Ground state of 10 particles with the inverse-cube repulsion 1/r³ on a ring torus

10 identical classical particles lie on the torus (ρ − 1.5)² + z² = 1 (ρ is the distance from the z axis). Each of the 45 pairs adds v = 1/r³, with r the straight-line distance. Enclose the lowest energy E₀ over all configurations.

Bounds are rounded outwards (lower ones down, upper ones up). Gaps come from the printed bounds.

The tangent in r² at r = 3.73 gives v ≥ 0.048174 − 0.0020776r² (rounded outwards). All points lie in a ball of squared radius 6.25, so Σ_pairs r² ≤ 625, and E₀ ≥ 0.86. A regular 10-gon at ρ = 2.5 has the distances 1.545, 2.939, 4.045, 4.755, 5. Unrounded, they give v = 0.271, 0.0394, 0.0151, 0.00930, 0.00800, so E₀ ≤ 3.39.

The best of 600 numerical descents (point group D5d), with its particles grouped by place on the meridian, and with distances and energies from the unrounded positions:
particles | ρ | z | azimuths φ (°) | nearest r | Σv within
5 | 2.107 | 0.795 | 0 72 144 216 288 | 2.055 | 0.40669
5 | 2.107 | −0.795 | 36 108 180 252 324 | 2.055 | 0.40669
Pairs between rows add 1.39540. The total, verified and rounded up, gives E₀ ≤ 2.20878.

Let K(x, x′) = Σ_m K_m(s, s′) cos m(φ − φ′), s being the place on the meridian. If each K_m is a positive semidefinite form in a few functions of s, then Σ_ij K, with i = j included, is a sum of squares. Subtracting it and sharing the one-body terms among the pairs gives E₀ ≥ 45 min [v − 2K(x, x′) + W(x) + W(x′)] with W = −K(x, x)/9. With functions adapted to the trial configuration above, a semidefinite program picks K at sampled positions, and the minimum is then bounded rigorously on small cells that cover all positions. Its dual, the relaxed optimum, is a pair distribution that no configuration need have. The table gives its (uncertified) particle count and mean z in zones cut midway between the rows above. Gaps are relative to 10a|v′(a)| = 3.48, with a = 2.05 the median nearest distance.
functions for m = 0, 1, … | relaxed optimum | lower bound | gap | seconds
3 1 1 | 4.99 at 0.41, 5.01 at −0.42 | 1.451 | 22% | 6.9
4 2 2 1 | 5.28 at 0.36, 4.72 at −0.41 | 1.931 | 8.0% | 7.1
6 4 3 2 1 1 | 5 at 0.8, 5 at −0.8 | 2.20781 | 0.028% | 7.1

A harmonic costs nothing on a thin ring where its own sum vanishes. On the trial's first row of 5, the unrounded angles give Σ_ij cos m(φ − φ′) = 0, 0, 0, 0, 25 for m = 1 to 5. Most of the best kernel's gap of 0.00097 is lost in passing from sampled positions to whole cells.

In all, 2.20781 ≤ E₀ ≤ 2.20878, a gap of 0.028% against the tangent's 39%.